A Landau-level droplet of seven bosons at L = 21 with contact repulsion: bounds from smaller clusters

Seven bosons in the plane are restricted to one Landau level, with orbitals of angular momentum 0, 1, 2, … and total angular momentum L = 21, which leaves 436 states. A pair of relative angular momentum m (even) has the energy V_m = 1 at m = 0 and 0 beyond. Bound the least interaction energy E.

Bounds are rounded outwards (lower ones down, upper ones up), the certificate's constant down, and the first term of each S(x) up. Gaps come from the printed numbers.

The energy is Σ V_m n_m, where n_m ≥ 0 is the mean number of pairs with that m, so conditions on the n_m bound it from below. The m of the 21 pairs sum to 7/2 times the part of L that isn't in the centre of mass, so Σ m n_m ≤ 7·21/2 = 73.5, a mean m ≤ 7/2. That allows n₂ = 21, so it gives only E ≥ 0.

The guiding-centre structure factor at wave number √x is a mean square. Averaged over directions, that says S(x) = 3.5 exp(x/2) + Σ n_m L_m(x) ≥ 0, with Laguerre's L_m. With the first term rounded up, that optimum has S(1.5) ≈ 7.41 + 21·(−0.875) ≈ −11.0. Imposing it at 19 points up to x = 5 gives 1.05, at n₀ ≈ 1.05, n₂ ≈ 13.70, n₆ ≈ 1.92 and n₈ ≈ 4.32 (rounded afterwards). The rounded certificate is V_m ≥ 0.5161 − 0.0903 m + 0.461 L_m(1.2) + 0.0221 L_m(2) for m = 0, 2, …, 20, so E ≥ 21·0.5161 − 0.0903·73.5 − 0.461·6.38 − 0.0221·9.52 ≥ 1.04. The unrounded certificate, which isn't printed, proves the stronger 1.05.

Clusters give another bound. Let e_k(M) be the least energy of k particles with angular momentum M. Any k of the seven have the same energy per pair as the whole, and a mean internal M ≤ 21(k − 1)/6, so the lower convex hull of e_k over all M ≤ 21 bounds that energy. Only M near the mean are listed, but the hull also takes in the others, bounded by diagonalization or by the hull for k − 1.
k = 3, mean M ≤ 7: the bound on e₃(6) is already 0, so there is no gain.
k = 4, mean M ≤ 21/2: for M = 6 to 15, e₄ ≥ 1.3818, 1.3749, 0.6635, 0.6635, 0.6635, 0.6635, 0, 0, 0, 0. The hull rests on M = 8 and 12, so E ≥ (21/6)·[(3/8)·0.6635 + (5/8)·0] ≥ 0.87.
k = 5, mean M ≤ 14: for M = 9 to 19, e₅ ≥ 2.2579, 1.8005, 1.8005, 1.2296, 1.2296, 1.2296, 0.6294, 0.6294, 0.6294, 0.6294, 0.6294. The hull rests on M = 12 and 15, so E ≥ (21/10)·[(1/3)·1.2296 + (2/3)·0.6294] ≥ 1.74.
k = 6, mean M ≤ 35/2: for M = 13 to 21, e₆ ≥ 3.1281, 2.6938, 2.1429, 2.1429, 2.1429, 1.7095, 1.7095, 1.1409, 1.1409. The hull rests on M = 15 and 20, so E ≥ (21/15)·[(1/2)·2.1429 + (1/2)·1.1409] ≥ 2.29.

From above, the best single configuration, in the orbitals 0² 3⁴ 9¹ (exponents are occupations), has n₀, n₂, …, n₁₄ ≈ 5.31, 8.34, 2.74, 2.53, 0.70, 0.94, 0.43, 0 and, from all its unrounded n_m, E ≤ 5.32. Diagonalization gives 2.97, 10.05, 2.33, 3.11, 1.94, 0.43, 0.17, 0.01 and E ≤ 2.97, with one unit of L in the centre of mass.
bound | largest matrix | E ≥ | gap/2.97 | time
pairs | 1 | 0.00 | 100% | –
pairs and S(x) | 1 | 1.05 | 65% | 2 ms
k = 3 | 19 | 0.00 | 100% | 10 ms
k = 4 | 54 | 0.87 | 71% | 10 ms
k = 5 | 164 | 1.74 | 41% | 30 ms
k = 6 | 331 | 2.29 | 23% | 40 ms

For L = 18 to 23, the best of these methods, rerun at each L, put E in [3.00, 3.42], [2.83, 3.42], [2.53, 2.97], [2.29, 2.97], [2.06, 2.60], [1.83, 2.55].